Quantum Max Cut on a graph with 10 vertices and 17 edges

On 10 qubits, hᵢⱼ = (1 − SWAPᵢⱼ)/2 projects on a singlet. Bound the top eigenvalue λ of Σ hᵢⱼ over the 17 edges 1–2, 1–4, 2–3, 2–5, 2–9, 2–10, 3–4, 4–5, 4–6, 4–9, 5–6, 5–7, 6–7, 7–8, 8–9, 8–10, 9–10.

Bounds are rounded outwards (lower ones down, upper ones up). Percentages come from the printed bounds, and the share of λ that the matching achieves is rounded down.

Any state's score bounds λ from below. A maximum cut, {1,3,5,7,9,10} | {2,4,6,8}, misses 4–6, 5–7, 9–10, and scores 14/2 as a product state. Singlets on the matching 1–2, 3–4, 5–6, 7–8, 9–10 leave 1/4 on the other edges, and score 5 + 12/4 = 8.

From above, a star of d edges has Σh ≤ (d+1)/2, so the positive parts of 2⟨h⟩ − 1 form a fractional matching. Its dual, yᵢ + yⱼ ≥ 1 with y = 1 on {2,4} and 1/2 on {5…10} (0 elsewhere), gives λ ≤ (17 + 5)/2 = 11.

Squares of Hermitian operators are nonnegative, and expand by h² = h and {hᵢⱼ, hᵢₖ} = (hᵢⱼ + hᵢₖ − hⱼₖ)/2. Images are under the 4 symmetries generated by (1 3) and (2 4)(5 9)(6 10)(7 8).
  (8 − 3(h₁,₂ + h₂,₃ + h₂,₅) − 2(h₂,₉ + h₂,₁₀))² = 64 − 24(h₁,₂ + h₂,₃ + h₂,₅) − 17(h₂,₉ + h₂,₁₀) − 4.5(h₁,₃ + h₁,₅ + h₃,₅) − 3(h₁,₉ + h₁,₁₀ + h₃,₉ + h₃,₁₀ + h₅,₉ + h₅,₁₀) − 2h₉,₁₀, weight 6, 2 images
  (2 − (h₅,₇ + h₆,₇ + h₇,₈))² = 4 − 2(h₅,₇ + h₆,₇ + h₇,₈) − 0.5(h₅,₆ + h₅,₈ + h₆,₈), weight 36, 2 images
  (3 − 2(h₂,₉ + h₂,₁₀ + h₉,₁₀))² = 9 − 6(h₂,₉ + h₂,₁₀ + h₉,₁₀), weight 7, 2 images
  (3 − 2(h₅,₆ + h₅,₇ + h₆,₇))² = 9 − 6(h₅,₆ + h₅,₇ + h₆,₇), weight 12, 2 images
The weighted sum is ≥ 0, with constant 2×6×64 + 2×36×4 + 2×7×9 + 2×12×9 = 1398. Dropping non-edges, each coefficient of −h should reach 144:
  1–2, 1–4, 2–3, 3–4: 6×24 = 144
  2–5, 4–9: 6×24 = 144
  2–9, 4–5: 6×17 + 7×6 = 144
  2–10, 4–6: 6×17 + 7×6 = 144
  5–6, 9–10: 6×2 + 36×0.5 + 7×6 + 12×6 = 144
  5–7, 8–9: 36×2 + 12×6 = 144
  6–7, 8–10: 36×2 + 12×6 = 144
  7–8: 2×36×2 = 144
So λ ≤ 1398/144 < 9.7084.

Diagonalization certifies 9.04387 ≤ λ ≤ 9.04388. Measured from the lower end, the stars are 22% off and these squares 7.3%. At level k of a hierarchy, a semidefinite program finds the best sum of squares of degree-k polynomials in Paulis or swaps:
  Pauli level 1 (21 moments): λ ≤ 13.0127, 44% off
  swap level 1 (251 moments): λ ≤ 9.1746, 1.4% off
  Pauli level 2 (251 moments, 0.2 s): λ ≤ 9.0967, 0.58% off
  swap level 1 plus products of two edges (874 moments, 2 s): λ ≤ 9.04388, <0.001% off

Uncertified ⟨h⟩ at swap level 1 (in brackets, the top eigenstate), for one edge of each symmetry class: 0.61 (0.61) on 1–2, 0.59 (0.60) on 2–5, 0.55 (0.61) on 2–9, 0.47 (0.43) on 2–10, 0.29 (0.14) on 5–6, 0.45 (0.41) on 5–7, 0.72 (0.90) on 6–7, 0.62 (0.43) on 7–8.

Total spin 5 scores 0. For each lower total spin S, the top eigenvalue, and its bound from swap level 1 with ⟨hS²⟩ = S(S+1)⟨h⟩ imposed:
  S = 4, irrep [9,1], dimension 10 − 1 = 9: x/2 ≈ 3.586, where x⁴ − 16x³ + 87x² − 188x + 130 = 0; bound 3.587
  S = 3, irrep [8,2], dimension 45 − 10 = 35: 6.252; bound 6.345
  S = 2, irrep [7,3], dimension 120 − 45 = 75: 8.229; bound 8.334
  S = 1, irrep [6,4], dimension 210 − 120 = 90: 9.044; bound 9.163
  S = 0, irrep [5,5], dimension 252 − 210 = 42: 8.762; bound 8.823
Only S = 1 has a bound reaching λ.

By the printed squares alone, the matching achieves 8/9.7084 ≥ 82.4% of λ.